5 particles with the logarithmic repulsion −ln r in a periodic 2D cell

5 identical classical particles lie in a periodic cell of area 5, which is a 1 : 2 rectangle. They and their images interact by v(r) = −ln r, in a uniform neutralizing background. Enclose e₀, the least value of the energy per particle e.

Bounds, including those on the frustration, are rounded outwards (lower ones down, upper ones up). Gaps come from the printed bounds.

The edges are 1.581, 3.162, and the wave exp(2πik·x) with indices (n₁ n₂) has k² = q/10, where q = 4n₁² + n₂². Take Ewald's split v = s + w with s = ½E₁(πr²), and let a hat denote the Fourier transform. Then e = b + ½ Σ s(r) + ½ Σ m ŵ(k). The first sum is over a particle's partners and images, averaged over particles, and the second over k ≠ 0, with m = |Σ exp(2πik·x)|²/25. The constant is b = [−ŝ(0) − w(0)]/2 = −0.68049. Both sums are nonnegative, so e₀ ≥ −0.6805.

A Bravais lattice fits if its reciprocal basis has integer indices with determinant ±5. The best found are:
basis | q | first three r (partners) | ½ Σ s | ½ Σ m ŵ | e, at most
(1 2) (1 −3) | 8, 13 | 0.894 (2), 1.14 (2), 1.304 (2) | 0.01436 | 0.01865 | −0.6474
(1 1) (1 −4) | 5, 20 | 0.707 (2), 1.414 (4), 1.581 (4) | 0.0453 | 0.0665 | −0.5686
(1 0) (0 5) | 4, 25 | 0.632 (2), 1.265 (2), 1.581 (2) | 0.073 | 0.114 | −0.493
(0 1) (5 0) | 1, 100 | 0.316 (2), 0.632 (2), 0.949 (2) | 0.52 | 1.29 | 1.13
None of 304 numerical descents beats the first.

Following Delsarte and Yudin, move a function g(x) = Σ g_k cos(2πk·x)/5 from the first sum to the second. Both stay nonnegative if g lies below s summed over images and g_k ≥ −ŵ(k), and the bound rises by [g₀ − g(0)]/2. Linear programs find g, and Taylor bounds on boxes prove the inequality. Gaps are relative to the 0.0331 between b and the upper bound. Unused waves have g_k = 0, so their ½ Σ m ŵ is dropped, which is listed for the best trial on the same scale. The relaxed (dual) optimum can give an unused wave an impossible m ≤ −0.002, and the first with k² < 5.5 is named.
q up to | waves | lower bound | gap | dropped | violated | seconds
1 | 2 | −0.6769 | 89% | 56% | m(0 2) = −0.50 | 0.1
5 | 10 | −0.6696 | 67% | 56% | m(0 3) = −0.032 | 0.1
9 | 16 | −0.6588 | 34% | 7.7% | m(1 4) = −0.30 | 0.09
20 | 36 | −0.6537 | 19% | under 0.1% | m(1 5) = −0.27 | 0.07
32 | 50 | −0.6531 | 17% | under 0.1% | m(3 1) = −0.11 | 0.1
49 | 76 | −0.6530 | 17% | under 0.1% | m(3 4) = −0.026 | 0.1
So −0.6530 ≤ e₀ ≤ −0.6474.

Some waves of the best certificate, with m averaged over those related by symmetry (uncertified; 0 means zero within the solvers' tolerance):
indices | number | q | k | ŵ | ŵ + g_k | m, relaxed | m, trial
(0 1) | 2 | 1 | 0.316 | 1.16 | 1.13 | 0 | 0
(0 2) | 2 | 4 | 0.632 | 0.113 | 0.0865 | 0 | 0
(1 0) | 2 | 4 | 0.632 | 0.113 | 0.0790 | 0 | 0
(1 1) | 4 | 5 | 0.707 | 0.0662 | 0.0365 | 0 | 0
(1 2) | 4 | 8 | 0.894 | 0.0161 | 0 | 0.37 | 0.50
(0 3) | 2 | 9 | 0.949 | 0.0105 | 0 | 0.055 | 0
(1 3) | 4 | 13 | 1.140 | 0.00206 | 0 | 0.70 | 0.50
(0 4) | 2 | 16 | 1.265 | 0.000653 | 0 | 0.079 | 0
(2 0) | 2 | 16 | 1.265 | 0.000653 | 0 | 0.82 | 0
(2 1) | 4 | 17 | 1.304 | 0.000449 | 0 | 0.12 | 0.50
Over all waves, and from unrounded values, the trial's ½ Σ (ŵ + g_k) m is under 1% of the gap, and its pairs' s − g is the rest.

The infinite triangular crystal has e = −0.66056. This cell provably frustrates it, by between 0.0075 and 0.014 per particle.